Contact forces on a line: energy bounds for AAAABB with masses 1 : 6

Particles on a continuous line, at zero total momentum, have H = Σpᵢ²/2mᵢ − Σgᵢⱼ δ(xᵢ − xⱼ), with ħ = 1, masses m_A = 1 and m_B = 6, and couplings g_AA = −1, g_AB = 1 and g_BB = 0. Like particles are bosons. Bound the bottom E of the spectrum of AAAABB, and test its stability.

Bounds given as decimals are rounded outwards (lower ones down, upper ones up), and decimal values of ε down. Percentages come from the printed numbers.

Pairs. If the kinetic energy is shared out as Σaᵢⱼpᵢⱼ², with pᵢⱼ conjugate to xᵢ − xⱼ, each attractive pair contributes at least −g²/4a. With μ the reduced mass, the naive a = 1/(10μ) drops the pairs' overall motion, and Hall and Post's a = (mᵢ + mⱼ)/(2μΣm) does not. Their optimized version also mixes spectators' momenta into each pᵢⱼ (particles are numbered alphabetically). Percentages are gaps to the best upper bound, relative to its size.
The attractive pairs AB get a = 7/60 and E ≥ 8 × (−15/7) = −120/7 (757%), or a = 49/192 and E ≥ 8 × (−48/49) = −384/49 (292%). With p₁₅ = (p₁ − p₅)/2 − (66/191)(p₂ + p₃ + p₄) − (49/191)p₆, the shares can be a = 0.3496, rounded down, and E ≥ −5.721 (186%).

Orderings. Cut space into the orderings of the particles, and split each contact's g into shares y and y′ for the two orderings that meet there. In one ordering, give the particles numbers u that step up by y from left to right. Completing the squares |∂ᵢΨ + 2mᵢuᵢΨ|², with Σmu shifted to 0, absorbs those shares and leaves the energy ε = −2[Σmu² − (Σmu)²/Σm], so E ≥ min ε. One choice is y = g/2. Another is Barta's, 2mᵢuᵢ = −∂ᵢ ln ψ for ψ = exp(−Σκᵢⱼ|xᵢ − xⱼ|) with κ = μg, and then ε is ψ's local energy. Mirror images are counted together.
Here κ = −1/2 (AA), 6/7 (AB) and 0 (BB).
ordering | ε for y = g/2 | 2mu from ψ | its ε
AAAABB | −23/8 | −3/14, −17/14, −31/14, −45/14, 24/7, 24/7 | −1013/98
AAABAB | −263/32 | −3/14, −17/14, −31/14, 12/7, −3/2, 24/7 | −545/98
AAABBA | −47/32 | −3/14, −17/14, −31/14, 12/7, 12/7, 3/14 | −365/98
AABAAB | −23/8 | −3/14, −17/14, 0, −1/2, −3/2, 24/7 | −293/98
AABABA | −335/32 | −3/14, −17/14, 0, −1/2, 12/7, 3/14 | −113/98
AABBAA | −1 | −3/14, −17/14, 0, 0, 17/14, 3/14 | −149/98
ABAAAB | −47/32 | −3/14, −12/7, 1/2, −1/2, −3/2, 24/7 | −257/98
ABAABA | −4 | −3/14, −12/7, 1/2, −1/2, 12/7, 3/14 | −11/14
BAAAAB | −4 | −24/7, 3/2, 1/2, −1/2, −3/2, 24/7 | −437/98
Halving is limited by AABABA, where u = (0, −1/2, 0, 1/2, 1, 3/2) and E ≥ −2[35/4 − (15/2)²/16] = −335/32 (423%). Barta's choice is limited by AAAABB, and gives E ≥ −1013/98 (417%).

Best shares. Maximizing min ε, with y + y′ ≥ g at each contact, is a convex problem, whose solution is rounded here. The last column compares its multipliers with the orderings' probabilities in the best one-term trial state, each rounded so that they add up to 1.
ordering | y | ε | probability
AAAABB | 0, −0.43, −0.5, 1.05, 0 | −2.445 | 0.117 / 0.015
AAABAB | −0.25, −0.5, 0.65, −0.05, 0.44 | −2.425 | 0.099 / 0.031
AAABBA | −0.34, −0.5, 0.89, 0, 0.56 | −2.447 | 0.288 / 0.214
AABAAB | −0.5, 0.36, 0.35, −0.5, 0.64 | −2.404 | 0.058 / 0.047
AABABA | −0.5, 0.51, 0.11, 0.26, 0.36 | −2.447 | 0.190 / 0.316
AABBAA | −0.5, 0.74, 0, 0.74, −0.5 | −2.421 | 0.177 / 0.242
ABAAAB | 0.18, 0.64, −0.5, −0.5, 0.8 | −2.469 | 0.024 / 0.030
ABAABA | 0.2, 0.49, −0.5, 0.49, 0.2 | −2.407 | 0.042 / 0.103
BAAAAB | 0.82, −0.5, −0.35, −0.5, 0.82 | −2.450 | 0.005 / 0.002
So E ≥ −2.469, and with six decimals in y, E ≥ −2.436 (22%, 0.1 s).

Upper bounds. The state exp(−Σ c × gap between neighbours) is continuous if each rate c depends only on the two groups that the gap separates, and an ordering then has weight Π1/c, as does its mirror image.
Barta's ψ has c = 3/14 (A|AAABB), 24/7 (B|AAAAB), 10/7 (AA|AABB), 27/14 (AB|AAAB), 48/7 (BB|AAAA), 51/14 (AAA|ABB) and 10/7 (AAB|AAB), and the weighted mean of its ε gives E ≤ −1.726. Rates (0.5, 3.4, 1.7, 2.6, 5.5, 3.4, 2.3) give −1.951, and a sum of six such terms gives −2.001 (6.2 s).

Result. The same method bounds the fragments, whose energies are the break-up thresholds. For the whole cluster, −2.436 ≤ E ≤ −2.001. The thresholds obey E(AAABB) ≥ −2.217, E(AABB) + E(AA) ≥ −1.829, E(AAB) + E(AAB) ≥ −1.253 and E(AAAB) + E(AB) ≥ −1.165, and the rest are no lower than the last, so stability is not proved.